Temple and Schur bounds for Mn₃Fe₂ as a 5-site fragment of the square lattice

Sites 1, 3, 5 are Mn²⁺ (s = 5/2); sites 2, 4 are Fe³⁺ (s = 5/2). H = Σ J Sᵢ·Sⱼ over 5 bonds (model values, cm⁻¹):
J = 20 on 1–2, 1–4, 2–3, 2–5, 4–5
Bound E(S), the lowest energy of total spin S, and find the ground state's spin.

Bounds are rounded outwards (lower ones down, upper ones up), and the squared elements w and the terms of Schur's sum are rounded up. Errors and differences come from the printed numbers.

With S(…) summing spins, H is H₀ = 20 S(1,5)·S₄ + 20 S(1,3,4,5)·S₂ plus V = −20 S₂·S₄. If S(1,5), S(1,4,5) and S(1,3,4,5) have spins a, b and c, H₀ has Kambe's levels ε = −10 a(a+1) + 10 b(b+1) − 10 c(c+1) + 10 S(S+1) − 175. Also −20 S₂·S₄ ≥ −20×(5/2)×(5/2) = −125.

By Weyl, a sector's nth level is at least its nth ε − 125; ρ is this bound for n = 2. Its first Kambe state has ⟨H⟩ = η ≥ E, where each bond of V adds J × projection factors × the dot product of the groups it joins. V's squared elements w to other states follow from 6j symbols, and only nonzero ones are listed. Temple gives E ≥ η − Σw/(ρ − η) if η < ρ. The Schur complement gives E ≥ L if L < ρ and Σ w/(ε − 125 − L) ≤ η − L.

S = 5/2, 111 multiplets: (a, b, c) = (5, 5/2, 5) at ε = −600, (5, 7/2, 5) at −530, (5, 5/2, 4) at −500, (4, 5/2, 5) at −500, …
  η = −600 − 20×(−5/14)×(−15) = −4950/7, between −707.15 and −707.14, and ρ = −655.
  To (5, 7/2, 5) at −530: w = 20²×675/196 < 1378
  To (5, 5/2, 4) at −500: w = 20²×6875/7056 < 389.8
  To (5, 7/2, 4) at −430: w = 20²×25/588 < 17.01
  Temple: E ≥ −707.15 − 1784.81/52.14 ≥ −741.4, worse than Weyl's −725.
  Schur: L = −729.5 works, as 1378/74.5 + 389.8/104.5 + 17.01/174.5 ≤ 18.5 + 3.74 + 0.1 = 22.34 ≤ 22.35. Weyl's −725 is better.

S = 3/2, 84 multiplets: (a, b, c) = (5, 5/2, 4) at ε = −550, (4, 3/2, 4) at −500, (5, 7/2, 4) at −480, (5, 5/2, 3) at −470, …
  η = −550 − 20×(−5/14)×(−25/2) = −4475/7, between −639.29 and −639.28, and ρ = −625.
  To (5, 7/2, 4) at −480: w = 20²×20625/3136 < 2631
  To (5, 5/2, 3) at −470: w = 20²×1875/1372 < 546.7
  To (5, 7/2, 3) at −400: w = 20²×2025/21952 < 36.9
  Temple: E ≥ −639.29 − 3214.6/14.28 ≥ −864.5, worse than Weyl's −675.
  Schur: L = −680.7 works, as 2631/75.7 + 546.7/85.7 + 36.9/155.7 ≤ 34.76 + 6.38 + 0.24 = 41.38 ≤ 41.41. Weyl's −675 is better.

S = 7/2, 120 multiplets: (a, b, c) = (5, 7/2, 6) at ε = −580, (5, 5/2, 5) at −530, (5, 9/2, 6) at −490, (4, 7/2, 6) at −480, …
  η = −580 − 20×(−11/108)×(−35/2) = −33245/54, between −615.65 and −615.64, and ρ = −655.
  To (5, 5/2, 5) at −530: w = 20²×975/176 < 2216
  To (5, 9/2, 6) at −490: w = 20²×15925/5832 < 1093
  To (5, 7/2, 5) at −460: w = 20²×3575/46656 < 30.65
  To (5, 9/2, 5) at −370: w = 20²×3185/128304 < 9.93
  Temple fails, as η ≥ ρ.
  Schur: L = −691.4 works, as 2216/36.4 + 1093/76.4 + 30.65/106.4 + 9.93/196.4 ≤ 60.88 + 14.31 + 0.29 + 0.06 = 75.54 ≤ 75.75.

S = 9/2, 115 multiplets: (a, b, c) = (5, 9/2, 7) at ε = −540, (5, 7/2, 6) at −490, (5, 5/2, 5) at −440, (4, 9/2, 7) at −440, …
  η = −540 − 20×(1/22)×(−20) = −5740/11, between −521.82 and −521.81, and ρ = −615.
  To (5, 7/2, 6) at −490: w = 20²×15/2 = 3000
  To (5, 11/2, 7) at −430: w = 20²×1500/847 < 708.4
  To (5, 9/2, 6) at −400: w = 20²×375/25168 < 5.96
  To (5, 11/2, 6) at −290: w = 20²×135/11011 < 4.905
  Temple fails, as η ≥ ρ.
  Schur: L = −641.9 works, as 3000/26.9 + 708.4/86.9 + 5.96/116.9 + 4.905/226.9 ≤ 111.53 + 8.16 + 0.06 + 0.03 = 119.78 ≤ 120.08.

Diagonalization certifies −717.3378 ≤ E(5/2) ≤ −717.3377. Errors from that upper end, relative to η − E ≈ −707.14 + 717.3377 = 10.1977, with Schur and Ritz keeping the lowest Kambe states exactly:
  Weyl: ≥ −725 (75%)
  Temple: ≥ −741.4 (236%)
  1 state: ≥ −729.5 (119%), ≤ −707.14 (100%)
  2 states: ≥ −718.04 (6.9%), ≤ −716.0 (13%)
  4 to 5 states: ≥ −717.98 (6.3%), ≤ −716.78 (5.5%)
  10 states: ≥ −717.353 (0.15%), ≤ −717.320 (0.17%)
  17 states: ≥ −717.3471 (0.092%), ≤ −717.325 (0.12%)
Second-order perturbation theory, −707.14 − 1378/70 − 389.8/100 − 17.01/170 ≈ −730.8, is too low by 132% of η − E.

For other spins Weyl gives E(1/2) ≥ −625 from (5, 5/2, 3), E(11/2) ≥ −605 from (5, 11/2, 8), E(13/2) ≥ −525 from (5, 13/2, 9), and no less for the rest. So S = 5/2 is lowest, by between −691.4 + 717.3377 = 25.9377 and −639.28 + 717.3378 = 78.0578 cm⁻¹.